# Selected configuration interaction with a rigorous bound on everything left out: one C–N σ bond and one N–N σ bond of methylhydrazine

Methylhydrazine (CH₆N₂, SMILES CNN, with its heavy atoms numbered from the left). Bond lengths in Å: C–N2 1.45; N2–N3 1.42. We keep 4 electrons in 4 localized RHF/cc-pVDZ orbitals, and freeze the other 22. Filled in the mean field: 1 = σ(N2–N3), 2 = σ(C–N2). Empty: 3 = σ*(N2–N3), 4 = σ*(C–N2). The exchange integrals (pq|pq) listed below are rounded up, to keep the repulsion positive.

H = Σ h_pq E_pq + ½ Σ (pq|rs) (E_pq E_rs − δ_qr E_ps), where E_pq = a†_p↑ a_q↑ + a†_p↓ a_q↓. It is defined by these rounded integrals, in units of 5 millihartree, with h_pq = h_qp and (pq|rs) = (qp|rs) = (rs|pq). Any others are zero.
h11 = −499, h22 = −496, h33 = −308, h44 = −281, h12 = −36, h13 = −45, h14 = 6, h23 = −12, h24 = 54, h34 = 9
(11|11) = 153, (11|22) = 91, (11|33) = 141, (11|44) = 86, (22|22) = 153, (22|33) = 94, (22|44) = 134, (33|33) = 142, (33|44) = 90, (44|44) = 131
(12|12) = 4, (13|13) = 38, (14|14) = 4, (23|23) = 5, (24|24) = 34, (34|34) = 5
(11|12) = 6, (11|14) = 1, (11|23) = 7, (11|24) = −22, (11|34) = −1, (22|12) = 3, (22|13) = 24, (22|14) = −6, (22|24) = −12, (33|12) = 4, (33|13) = 1, (33|14) = 2, (33|23) = 5, (33|24) = −25, (33|34) = 1, (44|12) = 1, (44|13) = 23, (44|14) = −4, (44|23) = −1, (44|24) = −5, (44|34) = 1
(12|13) = 3, (12|14) = −3, (12|23) = 4, (12|24) = −3, (12|34) = −3, (13|14) = −1, (13|23) = −1, (13|24) = −11, (13|34) = 2, (14|23) = −3, (14|24) = −2, (14|34) = 3, (23|24) = −1, (23|34) = −4, (24|34) = −2

Proved bounds are rounded outwards, and the gaps between them come from the printed numbers. Means, estimates and other approximate numbers below are rounded one at a time, so a list of them can miss its exact total in the last digit, and one that shows as zero may just be small.

Let E be the lowest energy of 4 electrons with total spin 0. Diagonalizing H among a few configurations gives an upper bound, and second-order perturbation theory estimates what the others add. The aim is to turn that estimate into a lower bound, without using any matrix element between two of the others. Write n1 = E_11, T12 = E_12 + E_21 and so on.

## A cheap bound that depends only on the occupations

Let δn = n − (2, 2, 0, 0), and let X_pq be δn_p for p = q and T_pq for p < q. Let W = ½ Σ (pq|rs) X_pq X_rs, summed over p ≤ q and r ≤ s. Then H − W is a one-electron operator, which is h plus the mean field's Hartree potential, less its Hartree energy and the self-interaction ½ Σ (pr|rq) E_pq:
H − W = −1409 − 110.5 δn1 − 106 δn2 + 67 δn3 + 72 δn4 − 21 T12 − T13 − 2 T14 − T23 − 2 T24 + 7 T34
Completing the square on each T in W leaves a screened repulsion between the δn alone. Rounded, with its diagonal lowered until an exact Cholesky factorization shows that W − W′ is a sum of squares, it is
W′ = 59.5 δn1² + 56 δn2² + 54.5 δn3² + 49 δn4² + 99 δn1 δn2 + 111 δn1 δn3 + 96 δn1 δn4 + 95 δn2 δn3 + 100 δn2 δn4 + 93 δn3 δn4
Squaring a_p ± a_q and its adjoint shows that ±T_pq is at most n_p + n_q, at most 4 − n_p − n_q, and so at most 2. Bound each T in H − W by the first of these if the mean field puts fewer than two electrons in p and q, by the second if it puts more, and otherwise by 2. Then H ≥ M, where
M = −1421 − 89.5 δn1 − 85 δn2 + 60 δn3 + 65 δn4 + W′

From here on, write the occupations in a row, and measure energies from that of the mean-field determinant 2200, which is −1328. M is −93 there, so it is a poor bound by itself. But it is positive for most occupations, and only one of the 19 ways to occupy the orbitals with this spin has M ≤ 0:
2200: −93

## Completing the square on the coupling

Let P project on some chosen occupations, with all their spin couplings, and Q on the rest. Take an energy L below the M of all the rest, and let D = Q (M − L) Q and C = Q H P. Then
H − L = (D + C)† D⁻¹ (D + C) + Q (H − M) Q + [P (H − L) P − C† D⁻¹ C].
The first two terms are nonnegative, so E ≥ L whenever the small matrix in brackets is. That matrix is second-order perturbation theory, with M in its denominators in place of the true energies. In each round below, the matrix in brackets was checked to be positive in exact arithmetic, and the upper bound, which is the lowest eigenvalue of PHP rounded up, was checked too. We stop if the two bounds differ by less than 1 millihartree plus 12% of the upper bound's size. Start with P as the occupations just listed.

## Round 1

P has one state. The upper bound is 0.00, and the highest L that works is −13.14. The lowest eigenvector x of the matrix in brackets has its main weights of about 1.00 on 2200.
For the main occupations outside P, the table shows the length v of the part of Hx that has them, the mean energy H̄ of that part, and how much it lowers the energy of x in perturbation theory and in the bound. The table has up to ten of them, those for which its last column is largest.

| occupations | v | H̄ | M | v²/(H̄ − L) | v²/(M − L) |
| --- | --- | --- | --- | --- | --- |
| 2110 | 1.41 | 200.0 | 67.5 | 0.01 | 0.02 |
| 2101 | 1.41 | 220.0 | 62 | 0.01 | 0.03 |
| 2020 | 5.00 | 497.0 | 259 | 0.05 | 0.09 |
| 2002 | 34.00 | 388.0 | 227 | 2.88 | 4.81 |
| 1210 | 1.41 | 222.0 | 59.5 | 0.01 | 0.03 |
| 1201 | 2.83 | 211.0 | 74 | 0.04 | 0.09 |
| 1111 | 19.70 | 434.2 | 215.5 | 0.87 | 1.70 |
| 1102 | 2.83 | 399.0 | 230 | 0.02 | 0.03 |
| 0220 | 38.00 | 381.0 | 218 | 3.66 | 6.25 |
| 0202 | 4.00 | 526.0 | 266 | 0.03 | 0.06 |

Summed over everything outside P, with unrounded values, the energy of x is lowered by about 7.59 in perturbation theory and by 13.14 in the bound.
In the table, the difference is largest for 2002, 1111 and 0220, so move those into P.

## Round 2

P has five states. The upper bound is −7.29, and the highest L that works is −7.94. The lowest eigenvector x of the matrix in brackets has its main weights of about 0.98 on 2200.

Summed over everything outside P, with unrounded values, the energy of x is lowered by about 0.34 in perturbation theory and by 0.65 in the bound.
The two bounds are now close, so stop here.

## Result

So −1335.94 ≤ E ≤ −1335.29 is proved for this Hamiltonian. The window is 0.65 wide (about 3.3 millihartree), against the 7.29 by which the upper bound lies below the mean-field determinant. Diagonalizing in floating point gives E ≈ −1335.63, which isn't part of the proof.

# The same method for one C–N σ bond and one N–N σ bond of methylhydrazine with its N2–N3 bond stretched to 2.00 Å

Methylhydrazine (CH₆N₂, SMILES CNN, with its heavy atoms numbered from the left), with its N2–N3 bond stretched from 1.42 to 2.00 Å. Bond lengths in Å: C–N2 1.45. We keep 4 electrons in 4 localized RHF/cc-pVDZ orbitals, and freeze the other 22. Filled in the mean field: 1 = σ(N2–N3), 2 = σ(C–N2). Empty: 3 = σ*(N2–N3), 4 = σ*(C–N2). The exchange integrals (pq|pq) listed below are rounded up, to keep the repulsion positive.

H = Σ h_pq E_pq + ½ Σ (pq|rs) (E_pq E_rs − δ_qr E_ps), where E_pq = a†_p↑ a_q↑ + a†_p↓ a_q↓. It is defined by these rounded integrals, in units of 10 millihartree, with h_pq = h_qp and (pq|rs) = (qp|rs) = (rs|pq). Any others are zero.
h11 = −175, h22 = −237, h33 = −151, h44 = −129, h12 = −7, h13 = −28, h14 = 3, h23 = −4, h24 = 21, h34 = 4
(11|11) = 52, (11|22) = 39, (11|33) = 53, (11|44) = 37, (22|22) = 76, (22|33) = 43, (22|44) = 67, (33|33) = 58, (33|44) = 41, (44|44) = 65
(12|12) = 3, (13|13) = 20, (14|14) = 2, (23|23) = 3, (24|24) = 17, (34|34) = 3
(11|12) = 3, (11|13) = −1, (11|14) = 1, (11|23) = 2, (11|24) = −8, (11|34) = −1, (22|12) = −1, (22|13) = 15, (22|14) = −2, (22|24) = −6, (22|34) = 1, (33|12) = 2, (33|13) = 1, (33|14) = 1, (33|23) = 2, (33|24) = −11, (44|12) = −1, (44|13) = 14, (44|14) = −2, (44|23) = −1, (44|24) = −2, (44|34) = 1
(12|14) = −1, (12|23) = 2, (12|24) = −2, (12|34) = −2, (13|14) = −1, (13|24) = −6, (13|34) = 1, (14|23) = −1, (14|24) = −1, (14|34) = 1, (23|24) = −1, (23|34) = −2, (24|34) = −1

Let E be the lowest energy of 4 electrons with total spin 0.

## A cheap bound that depends only on the occupations

Let δn = n − (2, 2, 0, 0), and let X_pq be δn_p for p = q and T_pq for p < q. Let W = ½ Σ (pq|rs) X_pq X_rs, summed over p ≤ q and r ≤ s. Then H − W is a one-electron operator, which is h plus the mean field's Hartree potential, less its Hartree energy and the self-interaction ½ Σ (pr|rq) E_pq:
H − W = −588 − 31.5 δn1 − 56.5 δn2 − δn3 + 35.5 δn4 − 3.5 T12 − 1.5 T13 + 2 T14 − 0.5 T23 − 1.5 T24 + 4.5 T34
Completing the square on each T in W leaves a screened repulsion between the δn alone. Rounded, with its diagonal lowered until an exact Cholesky factorization shows that W − W′ is a sum of squares, it is
W′ = 22 δn1² + 30 δn2² + 24.5 δn3² + 26 δn4² + 41 δn1 δn2 + 46 δn1 δn3 + 41 δn1 δn4 + 42 δn2 δn3 + 54 δn2 δn4 + 43 δn3 δn4
Squaring a_p ± a_q and its adjoint shows that ±T_pq is at most n_p + n_q, at most 4 − n_p − n_q, and so at most 2. Bound each T in H − W by the first of these if the mean field puts fewer than two electrons in p and q, by the second if it puts more, and otherwise by 2. Then H ≥ M, where
M = −599 − 28 δn1 − 53 δn2 − 5.5 δn3 + 31 δn4 + W′

From here on, write the occupations in a row, and measure energies from that of the mean-field determinant 2200, which is −546. M is −53 there, so it is a poor bound by itself. But it is positive for most occupations, and only three of the 19 ways to occupy the orbitals with this spin have M ≤ 0:
2200: −53, 1210: −30, 0220: −6

## Completing the square on the coupling

In each round below, the matrix in brackets was checked to be positive in exact arithmetic, and the upper bound, which is the lowest eigenvalue of PHP rounded up, was checked too. Start with P as the occupations just listed.

## Round 1

P has three states. The upper bound is −5.36, and the highest L that works is −9.41. The lowest eigenvector x of the matrix in brackets has its main weights of about 0.94 on 2200 and 0.06 on 0220.

| occupations | v | H̄ | M | v²/(H̄ − L) | v²/(M − L) |
| --- | --- | --- | --- | --- | --- |
| 2020 | 2.05 | 176.0 | 92 | 0.02 | 0.04 |
| 2002 | 16.46 | 199.0 | 123 | 1.30 | 2.05 |
| 1201 | 2.59 | 75.0 | 13 | 0.08 | 0.30 |
| 1120 | 1.39 | 101.0 | 32 | 0.02 | 0.05 |
| 1111 | 8.72 | 160.5 | 57 | 0.45 | 1.14 |
| 1102 | 1.41 | 172.0 | 97 | 0.01 | 0.02 |
| 0211 | 3.68 | 112.0 | 36 | 0.11 | 0.30 |
| 0202 | 1.26 | 189.0 | 93 | 0.01 | 0.02 |
| 0121 | 1.29 | 182.0 | 82 | 0.01 | 0.02 |
| 0022 | 4.18 | 267.0 | 174 | 0.06 | 0.10 |

Summed over everything outside P, with unrounded values, the energy of x is lowered by about 2.09 in perturbation theory and by 4.06 in the bound.
In the table, the difference is largest for 2002, 1201, 1111 and 0211, so move those into P.

## Round 2

P has eight states. The upper bound is −7.25, and the highest L that works is −7.70. The lowest eigenvector x of the matrix in brackets has its main weights of about 0.92 on 2200 and 0.07 on 0220.

Summed over everything outside P, with unrounded values, the energy of x is lowered by about 0.26 in perturbation theory and by 0.45 in the bound.
The two bounds are now close, so stop here.

## Result

So −553.70 ≤ E ≤ −553.25 is proved for this Hamiltonian. The window is 0.45 wide (about 4.5 millihartree), against the 7.25 by which the upper bound lies below the mean-field determinant. Diagonalizing in floating point gives E ≈ −553.51, which isn't part of the proof.

# The same method for one C–N σ bond and one N–N σ bond of methylhydrazine with its N2–N3 bond stretched to 3.55 Å

Methylhydrazine (CH₆N₂, SMILES CNN, with its heavy atoms numbered from the left), with its N2–N3 bond stretched from 1.42 to 3.55 Å. Bond lengths in Å: C–N2 1.45. We keep 4 electrons in 4 localized RHF/cc-pVDZ orbitals, and freeze the other 22. Filled in the mean field: 1 = σ(N2–N3), 2 = σ(C–N2). Empty: 3 = σ*(N2–N3), 4 = σ*(C–N2). The exchange integrals (pq|pq) listed below are rounded up, to keep the repulsion positive.

H = Σ h_pq E_pq + ½ Σ (pq|rs) (E_pq E_rs − δ_qr E_ps), where E_pq = a†_p↑ a_q↑ + a†_p↓ a_q↓. It is defined by these rounded integrals, in units of 10 millihartree, with h_pq = h_qp and (pq|rs) = (qp|rs) = (rs|pq). Any others are zero.
h11 = −124, h22 = −224, h33 = −132, h44 = −118, h13 = −36, h14 = 1, h23 = −1, h24 = 17, h34 = 1
(11|11) = 38, (11|22) = 32, (11|33) = 40, (11|44) = 30, (22|22) = 76, (22|33) = 38, (22|44) = 67, (33|33) = 44, (33|44) = 36, (44|44) = 65
(12|12) = 3, (13|13) = 24, (14|14) = 2, (23|23) = 3, (24|24) = 17, (34|34) = 2
(11|13) = −2, (11|24) = −6, (22|13) = 20, (22|14) = −1, (22|24) = −6, (33|13) = 3, (33|24) = −9, (44|12) = −1, (44|13) = 18, (44|14) = −1, (44|24) = −2, (44|34) = 1
(12|14) = −1, (12|23) = 2, (12|34) = −2, (13|24) = −7, (13|34) = 1, (14|23) = −1, (14|34) = 1, (23|34) = −2

Let E be the lowest energy of 4 electrons with total spin 0.

## A cheap bound that depends only on the occupations

Let δn = n − (2, 2, 0, 0), and let X_pq be δn_p for p = q and T_pq for p < q. Let W = ½ Σ (pq|rs) X_pq X_rs, summed over p ≤ q and r ≤ s. Then H − W is a one-electron operator, which is h plus the mean field's Hartree potential, less its Hartree energy and the self-interaction ½ Σ (pr|rq) E_pq:
H − W = −506 − 17.5 δn1 − 57.5 δn2 − 12.5 δn3 + 33 δn4 − 2 T13 − T14 − T23 − 1.5 T24 + 0.5 T34
Completing the square on each T in W leaves a screened repulsion between the δn alone. Rounded, with its diagonal lowered until an exact Cholesky factorization shows that W − W′ is a sum of squares, it is
W′ = 17 δn1² + 28 δn2² + 19 δn3² + 24 δn4² + 34 δn1 δn2 + 37 δn1 δn3 + 33 δn1 δn4 + 35 δn2 δn3 + 51 δn2 δn4 + 36 δn3 δn4
Squaring a_p ± a_q and its adjoint shows that ±T_pq is at most n_p + n_q, at most 4 − n_p − n_q, and so at most 2. Bound each T in H − W by the first of these if the mean field puts fewer than two electrons in p and q, by the second if it puts more, and otherwise by 2. Then H ≥ M, where
M = −517 − 17.5 δn1 − 57.5 δn2 − 13 δn3 + 32.5 δn4 + W′

From here on, write the occupations in a row, and measure energies from that of the mean-field determinant 2200, which is −460. M is −57 there, so it is a poor bound by itself. But it is positive for most occupations, and only four of the 19 ways to occupy the orbitals with this spin have M ≤ 0:
2200: −57, 2110: −0.5, 1210: −53.5, 0220: −52

## Completing the square on the coupling

In each round below, the matrix in brackets was checked to be positive in exact arithmetic, and the upper bound, which is the lowest eigenvalue of PHP rounded up, was checked too. Start with P as the occupations just listed.

## Round 1

P has four states. The upper bound is −18.39, and the highest L that works is −21.07. The lowest eigenvector x of the matrix in brackets has its main weights of about 0.64 on 2200 and 0.35 on 0220.

| occupations | v | H̄ | M | v²/(H̄ − L) | v²/(M − L) |
| --- | --- | --- | --- | --- | --- |
| 2101 | 0.95 | 111.0 | 34 | 0.01 | 0.02 |
| 2002 | 13.60 | 195.0 | 127 | 0.86 | 1.25 |
| 1201 | 1.89 | 56.0 | 1 | 0.05 | 0.16 |
| 1120 | 0.43 | 56.0 | 3 | 0.00 | 0.01 |
| 1111 | 5.00 | 104.9 | 39.5 | 0.20 | 0.41 |
| 1012 | 1.37 | 225.0 | 134.5 | 0.01 | 0.01 |
| 0211 | 0.82 | 66.0 | 4.5 | 0.01 | 0.03 |
| 0202 | 0.53 | 151.0 | 75 | 0.00 | 0.00 |
| 0121 | 3.15 | 125.0 | 43 | 0.07 | 0.15 |
| 0022 | 10.10 | 209.0 | 140 | 0.44 | 0.63 |

Summed over everything outside P, with unrounded values, the energy of x is lowered by about 1.64 in perturbation theory and by 2.68 in the bound.
In the table, the difference is largest for 2002, 1201, 1111, 0121 and 0022, so move those into P.

## Round 2

P has ten states. The upper bound is −20.20, and the highest L that works is −20.34. The lowest eigenvector x of the matrix in brackets has its main weights of about 0.62 on 2200 and 0.36 on 0220.

Summed over everything outside P, with unrounded values, the energy of x is lowered by about 0.07 in perturbation theory and by 0.16 in the bound.
The two bounds are now close, so stop here.

## Result

So −480.34 ≤ E ≤ −480.20 is proved for this Hamiltonian. The window is 0.14 wide (about 1.4 millihartree), against the 20.2 by which the upper bound lies below the mean-field determinant. Diagonalizing in floating point gives E ≈ −480.26, which isn't part of the proof.

# The same method for 5 electrons in 5 orbitals of the radical cation of pyridazine

C₄H₄N₂⁺, the radical cation of pyridazine (SMILES c1ccnnc1, with its heavy atoms numbered from the left). It lies in the yz plane. Bond lengths in Å: C3–N4, N5–C6 1.31; N4–N5 1.23. We keep 5 electrons in 5 delocalized ROHF/6-31G orbitals of the doublet, named by their main parts, and freeze the other 36. Filled in the mean field: 1 = πx(C3–N4) + πx(N5–C6), 2 = πx(C3–N4) − πx(N5–C6). Half filled: 3 = π*(N4–N5). Empty: 4 = πx*(C3–N4) − πx*(N5–C6), 5 = πx*(C3–N4) + πx*(N5–C6). The exchange integrals (pq|pq) listed below are rounded up, to keep the repulsion positive.

H = Σ h_pq E_pq + ½ Σ (pq|rs) (E_pq E_rs − δ_qr E_ps), where E_pq = a†_p↑ a_q↑ + a†_p↓ a_q↓. It is defined by these rounded integrals, in millihartree, with h_pq = h_qp and (pq|rs) = (qp|rs) = (rs|pq). Any others are zero.
h11 = −2418, h22 = −1928, h33 = −2242, h44 = −1521, h55 = −1760, h14 = 177, h25 = 212
(11|11) = 495, (11|22) = 350, (11|33) = 452, (11|44) = 300, (11|55) = 442, (22|22) = 340, (22|33) = 327, (22|44) = 335, (22|55) = 360, (33|33) = 519, (33|44) = 285, (33|55) = 418, (44|44) = 358, (44|55) = 334, (55|55) = 432
(12|12) = 78, (13|13) = 21, (14|14) = 37, (15|15) = 99, (23|23) = 11, (24|24) = 80, (25|25) = 81, (34|34) = 6, (35|35) = 24, (45|45) = 103
(11|14) = −73, (11|25) = −98, (22|14) = −4, (33|14) = −66, (33|25) = −90, (44|14) = 19, (44|25) = 34, (55|14) = −44, (55|25) = −54
(12|15) = −68, (12|24) = 33, (12|45) = 73, (13|34) = −7, (14|25) = 51, (15|24) = 20, (15|45) = −36, (23|35) = −12, (24|45) = 70

Let E be the lowest energy of 5 electrons with total spin 1/2.

## A cheap bound that depends only on the occupations

Let δn = n − (2, 2, 1, 0, 0), and let X_pq be δn_p for p = q and T_pq for p < q. Let W = ½ Σ (pq|rs) X_pq X_rs, summed over p ≤ q and r ≤ s. Then H − W is a one-electron operator, which is h plus the mean field's Hartree potential, less its Hartree energy and the self-interaction ½ Σ (pr|rq) E_pq:
H − W = −7657 − 641 δn1 − 516 δn2 − 455.5 δn3 − 258 δn4 − 107.5 δn5 − 11 T14 − 42 T25
Completing the square on each T in W leaves a screened repulsion between the δn alone. Rounded, with its diagonal lowered until an exact Cholesky factorization shows that W − W′ is a sum of squares, it is
W′ = 174 δn1² + 167.5 δn2² + 199.5 δn3² + 170.5 δn4² + 187 δn5² + 341 δn1 δn2 + 322 δn1 δn3 + 336 δn1 δn4 + 354 δn1 δn5 + 319 δn2 δn3 + 333 δn2 δn4 + 352 δn2 δn5 + 318 δn3 δn4 + 339 δn3 δn5 + 352 δn4 δn5
Squaring a_p ± a_q and its adjoint shows that ±T_pq is at most n_p + n_q, at most 4 − n_p − n_q, and so at most 2. Bound each T in H − W by the first of these if the mean field puts fewer than two electrons in p and q, by the second if it puts more, and otherwise by 2. Then H ≥ M, where
M = −7763 − 641 δn1 − 516 δn2 − 455.5 δn3 − 258 δn4 − 107.5 δn5 + W′

From here on, write the occupations in a row, and measure energies from that of the mean-field determinant 22100, which is −7329. M is −434 there, so it is a poor bound by itself. But it is positive for most occupations, and only nine of the 51 ways to occupy the orbitals with this spin have M ≤ 0:
22100: −434, 22010: −184.5, 22001: −38.5, 21200: −325.5, 21110: −171, 21101: −23, 20210: −61.5, 12200: −197, 12110: −42.5

## Completing the square on the coupling

In each round below, the matrix in brackets was checked to be positive in exact arithmetic, and the upper bound, which is the lowest eigenvalue of PHP rounded up, was checked too. Start with P as the occupations just listed.

## Round 1

P has twelve states. The upper bound is −0.8, and the highest L that works is −84.9. The lowest eigenvector x of the matrix in brackets has its main weights of about 0.99 on 22100.

| occupations | v | H̄ | M | v²/(H̄ − L) | v²/(M − L) |
| --- | --- | --- | --- | --- | --- |
| 20120 | 85.5 | 635 | 102 | 10.2 | 39.1 |
| 20102 | 76.3 | 923 | 393 | 5.8 | 12.2 |
| 11111 | 88.7 | 985 | 374.5 | 7.4 | 17.1 |
| 10112 | 7.1 | 1266 | 796.5 | 0.0 | 0.1 |
| 02120 | 39.0 | 1274 | 366 | 1.1 | 3.4 |
| 02102 | 104.2 | 1216 | 661 | 8.3 | 14.6 |
| 01121 | 4.1 | 1583 | 789 | 0.0 | 0.0 |

Summed over everything outside P, with unrounded values, the energy of x is lowered by about 32.8 in perturbation theory and by 86.4 in the bound.
In the table, the difference is largest for 20120, 20102, 11111 and 02102, so move those into P.

## Round 2

P has 20 states. The upper bound is −35.7, and the highest L that works is −38.3. The lowest eigenvector x of the matrix in brackets has its main weights of about 0.95 on 22100 and 0.02 on 20120.

Summed over everything outside P, with unrounded values, the energy of x is lowered by about 1.2 in perturbation theory and by 2.9 in the bound.
The two bounds are now close, so stop here.

## Result

So −7367.3 ≤ E ≤ −7364.7 is proved for this Hamiltonian. The window is 2.6 millihartree wide, against the 35.7 by which the upper bound lies below the mean-field determinant. Diagonalizing in floating point gives E ≈ −7365.8, which isn't part of the proof.

# The same method for two Zn–H σ bonds and one empty orbital of ZnClH₂⁻

ZnClH₂⁻, trigonal planar at the metal. Bond lengths in Å: Zn–H3, Zn–H4 1.58. We keep 4 electrons in 5 localized RHF/def2-SVP orbitals, and freeze the other 46. Filled in the mean field: 1 = σ(Zn–H3), 2 = σ(Zn–H4). Empty: 3 = p(Zn), 4 = σ*(Zn–H3), 5 = σ*(Zn–H4). The exchange integrals (pq|pq) listed below are rounded up, to keep the repulsion positive.

H = Σ h_pq E_pq + ½ Σ (pq|rs) (E_pq E_rs − δ_qr E_ps), where E_pq = a†_p↑ a_q↑ + a†_p↓ a_q↓. It is defined by these rounded integrals, in millihartree, with h_pq = h_qp and (pq|rs) = (qp|rs) = (rs|pq). Any others are zero.
h11 = −1168, h22 = −1168, h33 = −675, h44 = −531, h55 = −531, h12 = −46, h14 = 82, h15 = −36, h24 = −36, h25 = 82, h45 = −144
(11|11) = 526, (11|22) = 211, (11|33) = 282, (11|44) = 477, (11|55) = 234, (22|22) = 526, (22|33) = 282, (22|44) = 234, (22|55) = 477, (33|33) = 356, (33|44) = 299, (33|55) = 299, (44|44) = 473, (44|55) = 256, (55|55) = 473
(12|12) = 3, (13|13) = 21, (14|14) = 114, (15|15) = 10, (23|23) = 21, (24|24) = 10, (25|25) = 114, (34|34) = 30, (35|35) = 30, (45|45) = 11
(11|12) = −2, (11|14) = −119, (11|15) = −14, (11|24) = 29, (11|25) = 20, (11|45) = 12, (22|12) = −2, (22|14) = 20, (22|15) = 29, (22|24) = −14, (22|25) = −119, (22|45) = 12, (33|12) = 9, (33|14) = 24, (33|15) = 10, (33|24) = 10, (33|25) = 24, (33|45) = 7, (44|12) = −1, (44|14) = −110, (44|15) = −8, (44|24) = 24, (44|25) = 19, (44|45) = 7, (55|12) = −1, (55|14) = 19, (55|15) = 24, (55|24) = −8, (55|25) = −110, (55|45) = 7
(12|14) = 8, (12|15) = 3, (12|24) = 3, (12|25) = 8, (12|45) = 3, (13|23) = 11, (13|34) = 22, (13|35) = 13, (14|15) = 9, (14|24) = −7, (14|25) = 1, (14|45) = −2, (15|24) = 1, (15|25) = −7, (15|45) = 6, (23|34) = 13, (23|35) = 22, (24|25) = 9, (24|45) = 6, (25|45) = −2, (34|35) = 15

Let E be the lowest energy of 4 electrons with total spin 0.

## A cheap bound that depends only on the occupations

Let δn = n − (2, 2, 0, 0, 0), and let X_pq be δn_p for p = q and T_pq for p < q. Let W = ½ Σ (pq|rs) X_pq X_rs, summed over p ≤ q and r ≤ s. Then H − W is a one-electron operator, which is h plus the mean field's Hartree potential, less its Hartree energy and the self-interaction ½ Σ (pr|rq) E_pq:
H − W = −3072 − 31 δn1 − 31 δn2 + 224 δn3 + 572 δn4 + 572 δn5 − 50.5 T12 − 17 T14 − 20.5 T15 − 20.5 T24 − 17 T25 − 119.5 T45
Completing the square on each T in W leaves a screened repulsion between the δn alone. Rounded, with its diagonal lowered until an exact Cholesky factorization shows that W − W′ is a sum of squares, it is
W′ = 171.5 δn1² + 171.5 δn2² + 162.5 δn3² + 164 δn4² + 164 δn5² + 281 δn1 δn2 + 288 δn1 δn3 + 321 δn1 δn4 + 285 δn1 δn5 + 288 δn2 δn3 + 285 δn2 δn4 + 321 δn2 δn5 + 298 δn3 δn4 + 298 δn3 δn5 + 287 δn4 δn5
Squaring a_p ± a_q and its adjoint shows that ±T_pq is at most n_p + n_q, at most 4 − n_p − n_q, and so at most 2. Bound each T in H − W by the first of these if the mean field puts fewer than two electrons in p and q, by the second if it puts more, and otherwise by 2. Then H ≥ M, where
M = −3222 + 19.5 δn1 + 19.5 δn2 + 224 δn3 + 452.5 δn4 + 452.5 δn5 + W′

From here on, write the occupations in a row, and measure energies from that of the mean-field determinant 22000, which is −2782. M is −440 there, so it is a poor bound by itself. But it is positive for most occupations, and only three of the 45 ways to occupy the orbitals with this spin have M ≤ 0:
22000: −440, 21100: −189.5, 12100: −189.5

## Completing the square on the coupling

In each round below, the matrix in brackets was checked to be positive in exact arithmetic, and the upper bound, which is the lowest eigenvalue of PHP rounded up, was checked too. Start with P as the occupations just listed.

## Round 1

P has three states. The upper bound is 0.0, and the highest L that works is −55.4. The lowest eigenvector x of the matrix in brackets has its main weights of about 1.00 on 22000.

| occupations | v | H̄ | M | v²/(H̄ − L) | v²/(M − L) |
| --- | --- | --- | --- | --- | --- |
| 20200 | 21.0 | 1064 | 153 | 0.4 | 2.1 |
| 20020 | 10.0 | 2063 | 628 | 0.0 | 0.1 |
| 20011 | 12.7 | 1475 | 515 | 0.1 | 0.3 |
| 20002 | 114.0 | 1299 | 484 | 9.6 | 24.1 |
| 11200 | 15.6 | 752 | 91 | 0.3 | 1.7 |
| 11020 | 9.9 | 1369 | 494 | 0.1 | 0.2 |
| 11002 | 9.9 | 1369 | 494 | 0.1 | 0.2 |
| 02200 | 21.0 | 1064 | 153 | 0.4 | 2.1 |
| 02020 | 114.0 | 1299 | 484 | 9.6 | 24.1 |
| 02011 | 12.7 | 1475 | 515 | 0.1 | 0.3 |

Summed over everything outside P, with unrounded values, the energy of x is lowered by about 20.7 in perturbation theory and by 55.3 in the bound.
In the table, the difference is largest for 20002 and 02020, so move those into P.

## Round 2

P has five states. The upper bound is −19.7, and the highest L that works is −29.8. The lowest eigenvector x of the matrix in brackets has its main weights of about 0.98 on 22000.

| occupations | v | H̄ | M | v²/(H̄ − L) | v²/(M − L) |
| --- | --- | --- | --- | --- | --- |
| 20200 | 18.0 | 1064 | 153 | 0.3 | 1.8 |
| 20020 | 8.6 | 2063 | 628 | 0.0 | 0.1 |
| 20011 | 28.6 | 1475 | 515 | 0.5 | 1.5 |
| 11200 | 15.4 | 752 | 91 | 0.3 | 2.0 |
| 11020 | 15.5 | 1369 | 494 | 0.2 | 0.5 |
| 11002 | 15.5 | 1369 | 494 | 0.2 | 0.5 |
| 02200 | 18.0 | 1064 | 153 | 0.3 | 1.8 |
| 02011 | 28.6 | 1475 | 515 | 0.5 | 1.5 |
| 02002 | 8.6 | 2063 | 628 | 0.0 | 0.1 |
| 00022 | 21.1 | 2606 | 1400 | 0.2 | 0.3 |

Summed over everything outside P, with unrounded values, the energy of x is lowered by about 2.6 in perturbation theory and by 10.1 in the bound.
In the table, the difference is largest for 20200, 20011, 11200, 02200 and 02011, so move those into P.

## Round 3

P has ten states. The upper bound is −21.5, and the highest L that works is −23.9. The lowest eigenvector x of the matrix in brackets has its main weights of about 0.98 on 22000.

Summed over everything outside P, with unrounded values, the energy of x is lowered by about 0.8 in perturbation theory and by 2.6 in the bound.
The two bounds are now close, so stop here.

## Result

So −2805.9 ≤ E ≤ −2803.5 is proved for this Hamiltonian. The window is 2.4 millihartree wide, against the 21.5 by which the upper bound lies below the mean-field determinant. Diagonalizing in floating point gives E ≈ −2804.3, which isn't part of the proof.